Classical spins with Dzyaloshinskii–Moriya and Kitaev terms on the diamond lattice, with J₁, D₁, K₂ and J₃

The infinite diamond lattice has sites (0,0,0), (1,1,1), repeated with periods (2,2,0), (2,0,2) and (0,2,2), with metric R² = x² + y² + z². Each site has a classical unit vector S in three dimensions, and each pair of class 1 has the energy J₁ S·S′ + D₁ n·(S×S′), each pair of class 2 has the energy K₂ S_γS′_γ and each pair of class 3 has the energy J₃ S·S′. For the separation (x, y, z) from S to S′, n is the shortest integer vector along it, and γ is the axis on which n vanishes.

class | R² | example | pairs per site
1 | 3 | (0,0,0) to (1,1,1) | 2
2 | 8 | (0,0,0) to (2,2,0) | 6
3 | 11 | (0,0,0) to (−3,1,1) | 6

Bound the ground-state energy per site, E₀, for (J₁, D₁, K₂, J₃) = (5, 5, −3, −2), (−5, 5, 1, −2), (3, −6, 1, −2) and (1, −4, 3, 1).

Decimal bounds are rounded outwards (lower ones down, upper ones up). Gaps come from the printed bounds.

The Luttinger–Tisza method relaxes |S| = 1 on every site to ⟨|S|²⟩ = 1 on average. The energy is then a quadratic form in Fourier modes, so E₀ ≥ min λ(k), where λ is the lowest eigenvalue of Λ = ½ Σ M e^(ik·r), summed over the separations r from one sublattice to another, with M the matrix of a bond S·MS′. Here k·r = ux + vy + wz, and the sublattices are those of (0,0,0) and (1,1,1). The nonzero upper entries are
Λ(1x,1x) = Λ(2x,2x) = 2K₂ cos 2v cos 2w
Λ(1x,2x) = Λ(1y,2y) = Λ(1z,2z) = 2J₁(cos u cos v cos w − i sin u sin v sin w) + 2J₃(cos 3u cos v cos w + i sin 3u sin v sin w + cos u cos 3v cos w + i sin u sin 3v sin w + cos u cos v cos 3w + i sin u sin v sin 3w)
Λ(1x,2y) = 2D₁(i cos u cos v sin w − sin u sin v cos w)
Λ(1x,2z) = −2D₁(i cos u sin v cos w − sin u cos v sin w)
Λ(1y,1y) = Λ(2y,2y) = 2K₂ cos 2u cos 2w
Λ(1y,2x) = −2D₁(i cos u cos v sin w − sin u sin v cos w)
Λ(1y,2z) = −2D₁(cos u sin v sin w − i sin u cos v cos w)
Λ(1z,1z) = Λ(2z,2z) = 2K₂ cos 2u cos 2v
Λ(1z,2x) = 2D₁(i cos u sin v cos w − sin u cos v sin w)
Λ(1z,2y) = 2D₁(cos u sin v sin w − i sin u cos v cos w)

Symmetric points of the zone, with some exact eigenvalues, are:
k₁ = (0°, 0°, 0°): 2K₂ − 2J₁ − 6J₃ (×3), 2J₁ + 2K₂ + 6J₃ (×3)
k₂ = (90°, 0°, 0°): −2D₁ − 2K₂ (×2), 2D₁ − 2K₂ (×2), 2K₂ (×2)
k₃ = (90°, 45°, 0°): 0 (×2), and four more
k₄ = (45°, 45°, 45°): J₁ − 3J₃, 3J₃ − J₁, and four more

For (5, 5, −3, −2), the largest singular value of M is 10 in class 1, 3 in class 2 and 2 in class 3, so term by term E₀ ≥ −2·10 − 6·3 − 6·2 = −50.
In floating point, λ = −8, −6, −7.4403, −14 at the symmetric points. The least found is −15.0032, at k = (36.1°, 36.1°, 36.1°). A grid of N steps along each reciprocal period misses at most B(2π/N)²/8, where B sums bounds on Λ's second derivatives in those phases. With B = 405/8, the grids N = 8, 64, 8192 (refined only where needed, in interval arithmetic) have the least λ = −14.9271, −15.0006, −15.00319, and so prove E₀ ≥ −18.9, −15.062, −15.0032, in 10 s.
Noncoplanar spins, optimized in the 8-site cell with periods (2,0,2), (0,4,0), (4,0,−4) (directions not listed), have energies per site, coupling by coupling, of (−4.7203, −8.0629, 0, −1.8881) and E ≤ −14.6713. Coplanar spins at azimuth k·r + φ on the site at r (one φ for each sublattice), with k = (36.1°, 36.1°, 36.1°), φ = (0°, −175.5°), all at polar angle 90° (as whenever none is given), turning right-handedly about (1,1,1) and averaged over a common phase, have energies (−5.41916, −6.26071, −0.56070, −2.76260) and E ≤ −15.0031. So −15.0032 ≤ E₀ ≤ −15.0031. Relative to the size of the upper bound, the gaps were 233% (terms) and 0.00067% (Luttinger–Tisza, all from the grid and rounding).

For (−5, 5, 1, −2), the largest singular value of M is 10 in class 1, 1 in class 2 and 2 in class 3, so term by term E₀ ≥ −2·10 − 6·1 − 6·2 = −38.
Here λ = −20, −12, −11.0499, −8.7178 at the symmetric points. The least found is −21.0993, at k = (12.9°, 0°, 0°). With B = 357/8, the grids N = 8, 64, 8192 have the least λ = −20.5911, −21.0927, −21.0993, and so prove E₀ ≥ −24.1, −21.147, −21.0994, in 3 s.
Parallel spins along (−1,0,0) have energies (−10, 0, 2, −12) and E = −20. Coplanar spins with k = (0°, 0°, −12.9°), φ = (0°, 0°), turning right-handedly about (0,0,1) and averaged over a common phase, have energies (−9.74761, −2.23250, 1.80064, −10.91981) and E ≤ −21.0992. So −21.0994 ≤ E₀ ≤ −21.0992. The gaps were 80% (terms) and 0.00095% (Luttinger–Tisza, all from the grid and rounding).

For (3, −6, 1, −2), the largest singular value of M is √117 in class 1, 1 in class 2 and 2 in class 3, so term by term E₀ ≥ −2·√117 − 6·1 − 6·2 ≥ −39.64.
Here λ = −4, −14, −13.0416, −13.7477 at the symmetric points. The least found is −15.6577, at k = (73.1°, 0°, 0°). With B = 357/8, the grids N = 8, 64, 8192 have the least λ = −15.6039, −15.6577, −15.657696, and so prove E₀ ≥ −19.1, −15.712, −15.6577, in 30 s.
Noncoplanar spins, optimized in the 8-site cell with periods (2,0,2), (2,4,−2), (−2,2,4) (directions not listed), have energies (−1.9077, −10.4561, −0.9251, −2.2844) and E ≤ −15.5733. Coplanar spins with k = (106.9°, 0°, 0°), φ = (0°, 0°), turning right-handedly about (1,0,0) and averaged over a common phase, have energies (−1.74421, −11.48176, −1.66197, −0.76974) and E ≤ −15.6576. So −15.6577 ≤ E₀ ≤ −15.6576. The gaps were 153% (terms) and 0.00064% (Luttinger–Tisza, all from the grid and rounding).

For (1, −4, 3, 1), the largest singular value of M is 7 in class 1, 3 in class 2 and 1 in class 3, so term by term E₀ ≥ −2·7 − 6·3 − 6·1 = −38.
Here λ = −2, −14, −11.5440, −7.2111 at the symmetric points. The least found is −14, at k₂. With B = 63/2, the grids N = 8, 64, 8192 each have the least λ = −14, and so prove E₀ ≥ −16.5, −14.038, −14.0001, in 0.9 s.
Coplanar spins with periods (2,0,2), (2,0,−2), (0,4,0), pointing along [0,0,1] at (0,0,0); [1,0,0] at (1,1,1); [0,0,−1] at (2,2,0); [−1,0,0] at (3,3,1), have energies (0, −8, −6, 0) and E = −14. So −14.0001 ≤ E₀ ≤ −14. The gaps were 171% (terms) and 0.00071% (Luttinger–Tisza, all from the grid and rounding).